Lowest level of a polyomino of 19 squares with attractive walls

· A B · · ·
C D E · · ·
F G H I · ·
J K L M · ·
N O P Q R S

In the union of these 19 unit squares, a particle has the energy ∫|∇ψ|² + ∮αψ², so that ∂ψ/∂n + αψ = 0 on the boundary. Here α = −0.5 on every wall. Bound the lowest eigenvalue λ, in the continuum. Which shared edges matter most to the lower bound?

Bounds are rounded outwards (lower ones down, upper ones up). Gaps and losses come from the printed bounds.

A constant ψ gives λ ≤ (−0.5×22)/19 = −11/19. Along a straight run of squares, the energy per unit probability is at least the lowest level of an interval with the same length and end coefficients.

direction | runs | length | α at the ends | level ≥
along x | AB | 2 | −0.5, −0.5 | −0.5956
along x | CDE | 3 | −0.5, −0.5 | −0.4358
along x | FGHI, JKLM | 4 | −0.5, −0.5 | −0.3599
along x | NOPQRS | 6 | −0.5, −0.5 | −0.2923
along y | ADGKO, BEHLP | 5 | −0.5, −0.5 | −0.3176
along y | CFJN | 4 | −0.5, −0.5 | −0.3599
along y | IMQ | 3 | −0.5, −0.5 | −0.4358
along y | R, S | 1 | −0.5, −0.5 | −1.0892

No square's two runs are cheaper than R's, so slicing gives λ ≥ −1.3815.

From above, try a piecewise bilinear ψ with these corner values:

 ·  0  0  0  ·  ·  ·
 0  0  0  0  ·  ·  ·
 0  0  0  0  1  ·  ·
 0  0  0  1  1  ·  ·
 0  0  0  1  4 11 19
 0  0  1  2  5 11 19

Summed over A to S, ∫|∇ψ|² = (0 + 0 + 0 + 0 + 0 + 0 + 0 + 4 + 4 + 0 + 0 + 6 + 36 + 0 + 4 + 12 + 60 + 256 + 384)/6 = 383/3 and ∫ψ² = (0 + 0 + 0 + 0 + 0 + 0 + 0 + 4 + 22 + 0 + 0 + 12 + 126 + 0 + 4 + 42 + 354 + 2290 + 8292)/36 = 5573/18. The integral of ψ² is 973 where α = −0.5. So λ ≤ −6459/5573 ≤ −1.158.

Hersch's method gives each shared edge its own number p, and adds p∫ψ² over that edge to the energy on one side and −p∫ψ² on the other, which changes nothing in total. Each square then separates into intervals with these Robin coefficients at their ends (α at walls), and λ is at least the lowest square's level. The table gives each interval's two coefficients and its ground state, with rounded constants and coordinates measured within the square, and adds up the exact levels, each rounded down.

square | x ends: ground state | y ends: ground state | level ≥
A | (−0.5, −0.164): cosh(0.859(1−x) − 0.19) | (0.082, −0.5): cosh(0.728y + 0.11) | −0.7378 − 0.5305 = −1.2683
B | (0.164, −0.5): cosh(0.685x + 0.24) | (−0.229, −0.5): cosh(0.894y − 0.26) | −0.4690 − 0.7991 = −1.2681
C | (−0.5, 0.061): cosh(0.739(1−x) + 0.083) | (−0.146, −0.5): cosh(0.849y − 0.17) | −0.5468 − 0.7214 = −1.2682
D | (−0.061, −0.54): cosh(0.838x − 0.073) | (−0.426, −0.082): cosh(0.752(1−y) − 0.11) | −0.7027 − 0.5654 = −1.2681
E | (0.54, −0.5): sinh(0.476x + 1.4) | (−0.865, 0.229): cosh(1.02(1−y) + 0.23) | −0.2271 − 1.0408 = −1.2679
F | (−0.5, −0.283): cosh(0.923(1−x) − 0.32) | (−0.454, 0.146): cosh(0.645(1−y) + 0.23) | −0.8523 − 0.4159 = −1.2682
G | (0.283, −0.769): cosh(0.912x + 0.32) | (−0.588, 0.426): cosh(0.660(1−y) + 0.77) | −0.8314 − 0.4354 = −1.2668
H | (0.769, −0.968): cosh(1.00x + 1.0) | (−0.615, 0.865): sinh(0.511(1−y) + 0.68) | −1.0061 − 0.2607 = −1.2668
I | (0.968, −0.5): sinh(0.118x + 0.12) | (−0.632, −0.5): cosh(1.12(1−y) − 0.48) | −0.0139 − 1.2538 = −1.2677
J | (−0.5, −0.406): cosh(0.991(1−x) − 0.44) | (−0.505, 0.454): cosh(0.534(1−y) + 1.3) | −0.9818 − 0.2851 = −1.2669
K | (0.406, −0.893): cosh(1.00x + 0.43) | (−0.54, 0.588): sinh(0.515(1−y) + 1.4) | −1.0024 − 0.2654 = −1.2678
L | (0.893, −0.929): cosh(0.936x + 1.9) | (−0.623, 0.615): cosh(0.626(1−y) + 2.4) | −0.8756 − 0.3922 = −1.2678
M | (0.929, −0.5): sinh(0.176x + 0.19) | (−1.048, 0.632): cosh(1.11(1−y) + 0.64) | −0.0311 − 1.2373 = −1.2684
N | (−0.5, −0.441): cosh(1.01(1−x) − 0.47) | (−0.5, 0.505): sinh(0.497(1−y) + 2.4) | −1.0209 − 0.2471 = −1.2680
O | (0.441, −0.92): cosh(1.02x + 0.46) | (−0.5, 0.54): sinh(0.476(1−y) + 1.4) | −1.0404 − 0.2271 = −1.2675
P | (0.92, −1.026): cosh(1.04x + 1.4) | (−0.5, 0.623): sinh(0.426(1−y) + 0.84) | −1.0858 − 0.1812 = −1.2670
Q | (1.026, −1.123): cosh(1.13x + 1.5) | (−0.5, 1.048): sin(0.142(1−y) + 0.14) | −1.2877 + 0.0202 = −1.2675
R | (1.123, −0.627): sinh(0.423x + 0.40) | (−0.5, −0.5): cosh(1.04y − 0.52) | −0.1789 − 1.0892 = −1.2681
S | (0.627, −0.5): sinh(0.423x + 0.82) | (−0.5, −0.5): cosh(1.04y − 0.52) | −0.1791 − 1.0892 = −1.2683

Hence λ ≥ −1.2684, set by M. Subdividing tightens this. Each row below uses the optimal p on its grid for the lower bound, and Rayleigh–Ritz with piecewise biquadratic functions for the upper one. Graded parts grow as 1:3:5:… from both ends.

parts per side | numbers p | functions | lower | upper | gap/(−upper) | time
1 | 27 | 99 | −1.2682 | −1.2592 | 0.71% | 10 ms
2 equal | 130 | 349 | −1.2643 | −1.2604 | 0.31% | 20 ms
4 graded | 564 | 1305 | −1.2622 | −1.2610 | 0.095% | 60 ms
8 graded | 2344 | 5041 | −1.26148 | −1.26119 | 0.023% | 0.2 s
16 graded | 9552 | 19809 | −1.261286 | −1.261213 | 0.0058% | 1.2 s

The undivided squares give −1.269 with optimal p. Here one edge at a time is held at p = 0, a plain Neumann cut, and the others are re-optimized.

edge | size of its best p | λ ≥ | loss
R–S | 0.63 | −1.685 | 0.416
Q–R | 1.12 | −1.449 | 0.180
M–Q | 1.05 | −1.290 | 0.021
P–Q | 1.03 | −1.284 | 0.015
L–M | 0.93 | −1.271 | 0.002
O–P | 0.92 | −1.270 | 0.001
I–M | 0.63 | −1.270 | 0.001
H–I | 0.97 | −1.270 | 0.001
L–P | 0.62 | −1.270 | 0.001
K–L | 0.89 | −1.269 | <0.001
H–L | 0.62 | −1.269 | <0.001
E–H | 0.87 | −1.269 | <0.001
N–O | 0.44 | −1.269 | <0.001
K–O or D–E | 0.54 | −1.269 | <0.001

No other edge costs more than the last row. The largest p, 1.12 at Q–R, isn't the most needed: its two squares hold 24% of the best trial state, and those of R–S hold 95%.